Projector identities for a valence-bond solid on a graph of six sites and six bonds

H is a sum over bonds i–j of polynomials in x = Sᵢ·Sⱼ (ħ = 1). Enclose its lowest eigenvalue E₀ for
  (a) spins 1/2, 2, 1/2, 1, 2, 1, with 2x on 1–2, 2–3; x² + 4x on 2–4, 4–5; x⁴ + 14x³ + 63x² + 89x on 2–5; x on 5–6
  (b) spins 1/2, 2, 1/2, 1, 2, 1, with 2x on 1–2, 2–3; x² + 5x on 2–4, 4–5; x⁴ + 14x³ + 63x² + 92x on 2–5; x on 5–6
  (c) spins 1/2, 2, 1/2, 1, 2, 1, with 2x on 1–2, 2–3; x² + 6x on 2–4, 4–5; x⁴ + 14x³ + 63x² + 89x on 2–5; x on 5–6
  (d) spins 1/2, 2, 1/2, 1, 2, 1, with 2x on 1–2, 2–3; x² + 6x on 2–4, 4–5; x⁴ + 14x³ + 63x² + 92x on 2–5; x on 5–6

(a) On a bond of total spin S, x = [S(S+1) − sᵢ(sᵢ+1) − sⱼ(sⱼ+1)]/2, which gives each term's whole spectrum:
bonds | S | x | term
1–2, 2–3 | 3/2, 5/2 | −3/2, 1 | −3, 2
2–4, 4–5 | 1, 2, 3 | −3, −1, 2 | −3, −3, 12
2–5 | 0, 1, 2, 3, 4 | −6, −5, −3, 0, 4 | 6, 5, 3, 0, 2516
5–6 | 1, 2, 3 | −3, −1, 2 | −3, −1, 2
The least values give E₀ ≥ 2·(−3) + 2·(−3) − 3 = −15.

Following Affleck, Kennedy, Lieb and Tasaki, split each spin s into 2s spins ½, put m singlets on each bond, and symmetrize each site. A bond then has S ≤ sᵢ + sⱼ − m. Expanding this state in coherent states shows that its ⟨x⟩ is (sᵢ + 1)(sⱼ + 1) times the mean of Ωᵢ·Ωⱼ for unit vectors with the weight Π(1 − Ωᵢ·Ωⱼ)ᵐ. On a bond in no loop, that mean is −m/(m + 2). On a loop of L single bonds it is (u + uᴸ⁻¹)/(1 + 3uᴸ), with u = −1/3. In the valence-bond state,
  1–2, 2–3: m = 1 and S ≤ 3/2, so x = −3/2 and the term is −3
  2–4, 4–5: m = 1 and S ≤ 2, so (x + 3)(x + 1) = x² + 4x + 3 vanishes and the term is −3
  2–5: m = 1 and S ≤ 3, so x(x + 6)(x + 5)(x + 3) = x⁴ + 14x³ + 63x² + 90x vanishes and the term is −x, with ⟨x⟩ = 3·3·(−1/4) = −9/4
  5–6: m = 2 and S ≤ 1, so x = −3 and the term is −3
This gives ⟨H⟩ = 2·(−3) + 2·(−3) + 9/4 − 3 = −51/4 = −12.75.

Hence −15 ≤ E₀ ≤ −12.75, a gap of 23% of the combined range of the leftover multiples of x (10). Numerically (uncertified) E₀ ≈ −13.4175, so the lower bound has 70% of the slack.

(b) The spectra are
bonds | S | x | term
1–2, 2–3 | 3/2, 5/2 | −3/2, 1 | −3, 2
2–4, 4–5 | 1, 2, 3 | −3, −1, 2 | −6, −4, 14
2–5 | 0, 1, 2, 3, 4 | −6, −5, −3, 0, 4 | −12, −10, −6, 0, 2528
5–6 | 1, 2, 3 | −3, −1, 2 | −3, −1, 2
The least values give E₀ ≥ 2·(−3) + 2·(−6) − 12 − 3 = −33.

In the valence-bond state,
  1–2, 2–3: m = 1 and S ≤ 3/2, so x = −3/2 and the term is −3
  2–4, 4–5: m = 1 and S ≤ 2, so (x + 3)(x + 1) = x² + 4x + 3 vanishes and the term is −3 + x, with ⟨x⟩ = 2·3·(−1/4) = −3/2
  2–5: m = 1 and S ≤ 3, so x(x + 6)(x + 5)(x + 3) = x⁴ + 14x³ + 63x² + 90x vanishes and the term is 2x, with ⟨x⟩ = 3·3·(−1/4) = −9/4
  5–6: m = 2 and S ≤ 1, so x = −3 and the term is −3
This gives ⟨H⟩ = 2·(−3) + 2·(−9/2) − 9/2 − 3 = −45/2 = −22.5.

Hence −33 ≤ E₀ ≤ −22.5, a gap of 35% of the combined range of the leftover multiples of x (30). Numerically E₀ ≈ −24.0592, so the lower bound has 85% of the slack.

(c) The spectra are
bonds | S | x | term
1–2, 2–3 | 3/2, 5/2 | −3/2, 1 | −3, 2
2–4, 4–5 | 1, 2, 3 | −3, −1, 2 | −9, −5, 16
2–5 | 0, 1, 2, 3, 4 | −6, −5, −3, 0, 4 | 6, 5, 3, 0, 2516
5–6 | 1, 2, 3 | −3, −1, 2 | −3, −1, 2
The least values give E₀ ≥ 2·(−3) + 2·(−9) − 3 = −27.

In the valence-bond state,
  1–2, 2–3: m = 1 and S ≤ 3/2, so x = −3/2 and the term is −3
  2–4, 4–5: m = 1 and S ≤ 2, so (x + 3)(x + 1) = x² + 4x + 3 vanishes and the term is −3 + 2x, with ⟨x⟩ = 2·3·(−1/4) = −3/2
  2–5: m = 1 and S ≤ 3, so x(x + 6)(x + 5)(x + 3) = x⁴ + 14x³ + 63x² + 90x vanishes and the term is −x, with ⟨x⟩ = 3·3·(−1/4) = −9/4
  5–6: m = 2 and S ≤ 1, so x = −3 and the term is −3
This gives ⟨H⟩ = 2·(−3) + 2·(−6) + 9/4 − 3 = −75/4 = −18.75.

Hence −27 ≤ E₀ ≤ −18.75, a gap of 28% of the combined range of the leftover multiples of x (30). Numerically E₀ ≈ −20.6994, so the lower bound has 76% of the slack.

(d) The spectra are
bonds | S | x | term
1–2, 2–3 | 3/2, 5/2 | −3/2, 1 | −3, 2
2–4, 4–5 | 1, 2, 3 | −3, −1, 2 | −9, −5, 16
2–5 | 0, 1, 2, 3, 4 | −6, −5, −3, 0, 4 | −12, −10, −6, 0, 2528
5–6 | 1, 2, 3 | −3, −1, 2 | −3, −1, 2
The least values give E₀ ≥ 2·(−3) + 2·(−9) − 12 − 3 = −39.

In the valence-bond state,
  1–2, 2–3: m = 1 and S ≤ 3/2, so x = −3/2 and the term is −3
  2–4, 4–5: m = 1 and S ≤ 2, so (x + 3)(x + 1) = x² + 4x + 3 vanishes and the term is −3 + 2x, with ⟨x⟩ = 2·3·(−1/4) = −3/2
  2–5: m = 1 and S ≤ 3, so x(x + 6)(x + 5)(x + 3) = x⁴ + 14x³ + 63x² + 90x vanishes and the term is 2x, with ⟨x⟩ = 3·3·(−1/4) = −9/4
  5–6: m = 2 and S ≤ 1, so x = −3 and the term is −3
This gives ⟨H⟩ = 2·(−3) + 2·(−6) − 9/2 − 3 = −51/2 = −25.5.

Hence −39 ≤ E₀ ≤ −25.5, a gap of 34% of the combined range of the leftover multiples of x (40). Numerically E₀ ≈ −26.4656, so the lower bound has 93% of the slack.